When do the charges 3 and −4 bind the state (2,0,1)?

An electron in ℝ³ has H = −½Δ − 3/r_A + 4/r_B in atomic units, with A and B fixed R apart. In ξ = (r_A+r_B)/R and η = (r_B−r_A)/R, that state has axial angular momentum m = 1, 2 nodes in ξ and no node in η. We enclose the critical distance R* beyond which its energy E is negative.

Bounds are rounded outwards (lower ones down, upper ones up). Gaps and percentages come from the printed bounds, and the last table's shares are rounded down.

Far apart it is A's n = 4 parabolic state with n₁ = 2 and n₂ = 0, and E ≈ −9/32 + 4/R − 16/R², whose first two terms cancel at R = 128/9. By scaling, a level once bound stays so as R grows. At zero energy, 2r_Ar_B·H splits into X = −∂(ξ²−1)∂ + 1/(ξ²−1) + Rξ and Y = −∂(1−η²)∂ + 1/(1−η²) − 7Rη. The state is bound exactly when X's third eigenvalue α and Y's lowest β have α + β < 0.
Put κ² = 2R and x = κ(ξ−1). Expand in Laguerre functions, f = √x e^(−x/2) Σ cₖLₖ⁽¹⁾(x), whose squared norms go as the binomials C(k+1,1). X is the diagonal κ(2k+2) + κ²/2 + ¼, plus D†D with D = x d/dx + ½, minus 0.5κ/(x+2κ). D†D is a sum of squares, Σ ¼C(k+1,1)[k·cₖ₋₁ − (k+2)cₖ₊₁]². The last term is −1/4 plus more squares, since f²x/(x+2κ) is the minimum of (f−d)² + xd²/(2κ) over a second series d with coefficients dₖ. On series Σ (2l+1)uₗPₗ⁽¹⁾(η) of associated Legendre functions, Y has the form Σ C(l+1,2)[(2l+1)(l²+l−7R)uₗ² + 7R(l+2)(uₗ−uₗ₊₁)²]. Dropping squares lowers every eigenvalue, setting coefficients to zero raises it, and the negative pivots of Gaussian elimination count a form's negative eigenvalues. Forms are shown rounded, but their pivots come from the exact ones.

Take κ = 3.4, so R = 5.78, and drop the squares that reach k ≥ 4 or l ≥ 5. X − 27 leaves a tail ≥ 12.7 and
−14.42c₀² − 15.24c₁² − 2.46c₂² + 23.92c₃² + 0.25(2c₁)² + 0.5(c₀ − 3c₂)² + 0.75(2c₁ − 4c₃)² + 0.25(c₀ − d₀)² + 0.5(c₁ − d₁)² + 0.75(c₂ − d₂)² + (c₃ − d₃)² + 0.07353(d₀ − d₁)² + 0.2206(d₁ − d₂)² + 0.4412(d₂ − d₃)²,
with the pivots 0.324 (d₀), −13.9 (c₀), 0.778 (d₁), −11.1 (c₁), 1.35 (d₂), 2.54 (c₂), 1.27 (d₃), 39.4 (c₃), so α ≥ 27. Y + 27 leaves a tail ≥ 16.5 and this matrix:
l | diagonal | to l+1 | pivot
1 | 87 | −121.4 | 87.0
2 | 495 | −485.5 | 326
3 | 1638 | −1214 | 914
4 | 1802 | – | 191
With no negative pivot, β ≥ −27, so R* ≥ 5.78.

Take κ = 4.5, so R = 10.125, and zero the coefficients with k ≥ 4 or l ≥ 5. X − 43 leaves the form
−23.88c₀² − 29.75c₁² − 17.63c₂² + 12.5c₃² + 0.25(2c₁)² + 0.5(c₀ − 3c₂)² + 0.75(2c₁ − 4c₃)² + (3c₂)² + 1.25(4c₃)² + 0.25(c₀ − d₀)² + 0.5(c₁ − d₁)² + 0.75(c₂ − d₂)² + (c₃ − d₃)² + 0.05556(d₀ − d₁)² + 0.1667(d₁ − d₂)² + 0.3333(d₂ − d₃)² + 0.5556d₃²,
with the pivots 0.306 (d₀), −23.3 (c₀), 0.712 (d₁), −25.6 (c₁), 1.21 (d₂), −3.74 (c₂), 1.81 (d₃), 46.4 (c₃), so α < 43. Y + 43 leaves this matrix:
l | diagonal | to l+1 | pivot
1 | 135 | −212.6 | 135
2 | 735 | −850.5 | 400
3 | 2310 | −2126 | 502
4 | 5670 | – | −3333
With one negative pivot, β < −43, so R* < 10.125.

With R tuned, longer cuts close in on R*:
Laguerre terms | Legendre terms | R* ≥ | R* < | gap/R* | time
4 | 2 | 3.9 | 23.3 | 236% | 20 ms
4 | 4 | 6.17 | 8.99 | 34% | 20 ms
6 | 6 | 8.05 | 8.24 | 2.3% | 20 ms
9 | 8 | 8.2043 | 8.2054 | 0.013% | 30 ms
13 | 10 | 8.2052118 | 8.2052152 | 4.1×10⁻⁵% | 70 ms
The estimate 128/9 was 73% too large.

Past 8.21, separation at E < 0 encloses the energy:
R | E | share of −9/32, at least | large-R series
9 | [−0.0108, −0.0107] | 3.8% | −0.0343
11 | [−0.0372, −0.0371] | 13% | −0.0498
13 | [−0.0607, −0.0606] | 21% | −0.0682
16 | [−0.0897, −0.0896] | 31% | −0.0938
25 | [−0.146, −0.145] | 51% | −0.147
41 | [−0.193, −0.192] | 68% | −0.193